Eleven strictly correlated electrons in a dome-shaped dot with a dome-shaped core

In the continuous plane, eleven electrons have a density ρ that is the sum of a part ∝ (1 − r²/4)³ for r < 2, holding 2, and a part ∝ (1 − r²/16)² for r < 4, holding 9. Pairs at distance d repel with w = 1/d − 1/√(d² + 16). V is the least mean repulsion of any plan, a joint distribution of the 11 positions with density ρ.

Bounds on V are rounded outwards (lower ones down, upper ones up), and percentages come from the printed numbers unless stated otherwise.

A first bound uses only ∫r²ρ = 2·0.8 + 9·4 = 37.6. As Σ_{i<j} d² = 11Σ|r_i|² − |Σr_i|², the mean d² of the 55 pairs is at most (1/5)·37.6 = 7.52, and since w is falling and convex in d², V is at least 55 times w at that d²: V ≥ 8.7.

Upper bounds. The mean number N(r) within r is 1, 2, … at r = 0.538, 0.790, 1.01, 1.23, 1.45, 1.69, 1.95, 2.21, 2.51, 2.88. Cut ρ into 2200 thin annuli of equal weight, deal them into 200 equally likely configurations, optimize each one's angles and rotate it at random. Placing electrons at N(r) = t, 1 + t, 2 + t, … for 0 < t < 1 gives V ≤ 14.9409, the zigzag t, 2 − t, 2 + t, 4 − t, 4 + t, … gives 14.8625, and annealing the deal gives 14.8306 (9 s).

Lower bounds. Suppose w ≥ g = u(r) + u(r′) + Σ_{l≤L} K_l(r, r′) cos lθ at all radii and mutual angles θ, where each kernel K_l is positive semidefinite. Summed over all pairs and self-pairs, its term is a sum of squared multipole moments, which average at least those of ρ (zero for l > 0). So V ≥ 10∫ρu + ½∬ρρK₀ − ½Σ∫ρK_l(r, r). A semidefinite program finds g in 20 radial splines, and interval arithmetic checks it everywhere, lowering it slightly where needed. Gaps to the best plan are relative to its repulsion:
L | unknowns | V ≥ | gap | time | g at r = r′ = 1.6
0 | 210 | 8.7344 | 41% | 4 s | 0.117
1 | 420 | 12.7381 | 14% | 5 s | 0.221 + 0.152 cos θ
2 | 630 | 14.1826 | 4.4% | 5 s | 0.290 + 0.250 cos θ + 0.077 cos 2θ
3 | 840 | 14.6710 | 1.1% | 6 s | 0.335 + 0.318 cos θ + 0.126 cos 2θ + 0.038 cos 3θ
4 | 1050 | 14.8000 | 0.21% | 7 s | 0.361 + 0.358 cos θ + 0.159 cos 2θ + 0.060 cos 3θ + 0.016 cos 4θ
6 | 1470 | 14.8155 | 0.10% | 13 s | 0.372 + 0.375 cos θ + 0.172 cos 2θ + 0.071 cos 3θ + 0.024 cos 4θ + 0.005 cos 5θ
8 | 1890 | 14.8161 | 0.098% | 17 s | 0.372 + 0.375 cos θ + 0.172 cos 2θ + 0.071 cos 3θ + 0.024 cos 4θ + 0.005 cos 5θ
Terms of g under 0.0005 in size are left out.

So 14.8161 ≤ V ≤ 14.8306. What follows is uncertified. In the best plan, multipole fluctuations account for 6% of the unrounded gap (l = 0), 18% (l = 1), 5% (l = 2), 2% (l = 3), 3% (l = 4) and 5% (l = 5). The rest is any other l, w − g on the plan's pairs, and discretization.

The bound's derivative approximates the Kantorovich potential v = δV/δρ; a trap −v would balance the repulsion. The last three columns are averages over the best plan, for an electron at r and for the count within r:
r | N(r) | ρ | v − v(3.4) | outward force | distance to nearest neighbour | count's variance
0.23 | 0.19 | 1.1 | 4.11 | 0.66 | 1.0 | 0.16
0.41 | 0.60 | 1.1 | 3.96 | 1.0 | 1.0 | 0.24
0.72 | 1.70 | 0.92 | 3.55 | 1.6 | 1.0 | 0.32
0.96 | 2.77 | 0.77 | 3.15 | 1.7 | 1.1 | 0.27
1.2 | 3.88 | 0.61 | 2.73 | 1.7 | 1.1 | 0.34
1.4 | 4.78 | 0.50 | 2.38 | 1.7 | 1.2 | 0.64
1.7 | 6.04 | 0.37 | 1.86 | 1.6 | 1.3 | 0.03
2 | 7.20 | 0.30 | 1.40 | 1.5 | 1.4 | 0.63
2.3 | 8.30 | 0.24 | 0.994 | 1.3 | 1.5 | 0.35
2.6 | 9.27 | 0.18 | 0.653 | 1.1 | 1.7 | 0.24
3.1 | 10.43 | 0.086 | 0.207 | 0.77 | 2.0 | 0.28
3.4 | 10.81 | 0.041 | 0 | 0.63 | 2.2 | 0.15

How closely the rounded series for g follow w at r = r′ = 1.6 (rounded and not yet lowered, they can slightly exceed it):
θ | w | L = 1 | L = 2 | L = 4 | L = 8
15° | 2.146 | 0.368 | 0.598 | 0.895 | 0.947
30° | 0.963 | 0.353 | 0.545 | 0.743 | 0.766
45° | 0.578 | 0.328 | 0.467 | 0.556 | 0.559
60° | 0.393 | 0.297 | 0.377 | 0.393 | 0.393
75° | 0.289 | 0.260 | 0.288 | 0.282 | 0.287
90° | 0.224 | 0.221 | 0.213 | 0.218 | 0.224
105° | 0.183 | 0.182 | 0.159 | 0.181 | 0.183
120° | 0.155 | 0.145 | 0.127 | 0.155 | 0.155
150° | 0.126 | 0.089 | 0.112 | 0.122 | 0.126
180° | 0.117 | 0.069 | 0.117 | 0.118 | 0.117

Each program's dual is a relaxed pair distribution. In any plan 11 + 2⟨Σ_{i<j} cos lθ⟩ is a mean square, but these distributions need to keep it nonnegative only for l ≤ L:
l | L = 1 | L = 2 | L = 4 | L = 8 | plan
1 | 0.4 | 0.1 | 0.3 | 0.4 | 0.6
2 | −93 | 1.6 | 0.3 | 0.4 | 0.5
3 | 39 | −81 | 2.2 | 1.3 | 1.3
4 | 102 | 49 | 8 | 9 | 10
5 | −30 | 16 | −19 | 1.8 | 2.0
6 | −61 | 77 | 53 | 18 | 25

Some of the plan's configurations, as radii and angles from the outermost, with their repulsion before rounding:
2.7 at 0°, 2.6 at 80°, 2.4 at 283°, 2.2 at 151°, 2.1 at 215°, 1.3 at 37°, 1.2 at 328°, 1.1 at 106°, 0.98 at 258°, 0.87 at 180°, 0.17 at 16°: repulsion 14.9
2.9 at 0°, 2.8 at 87°, 2.3 at 283°, 2.2 at 159°, 1.9 at 221°, 1.5 at 42°, 1.3 at 334°, 1.2 at 108°, 0.84 at 266°, 0.77 at 180°, 0.29 at 34°: repulsion 14.9
3.1 at 0°, 3.0 at 92°, 2.2 at 282°, 2.1 at 163°, 1.8 at 222°, 1.6 at 44°, 1.3 at 336°, 1.2 at 109°, 0.78 at 270°, 0.70 at 179°, 0.38 at 36°: repulsion 14.8
3.4 at 0°, 2.6 at 91°, 2.5 at 269°, 1.8 at 151°, 1.8 at 210°, 1.6 at 35°, 1.6 at 326°, 0.98 at 96°, 0.95 at 265°, 0.59 at 180°, 0.45 at 1°: repulsion 14.8
3.5 at 0°, 2.6 at 94°, 2.5 at 267°, 1.8 at 152°, 1.8 at 210°, 1.6 at 36°, 1.6 at 325°, 0.97 at 95°, 0.93 at 267°, 0.54 at 179°, 0.51 at 2°: repulsion 14.7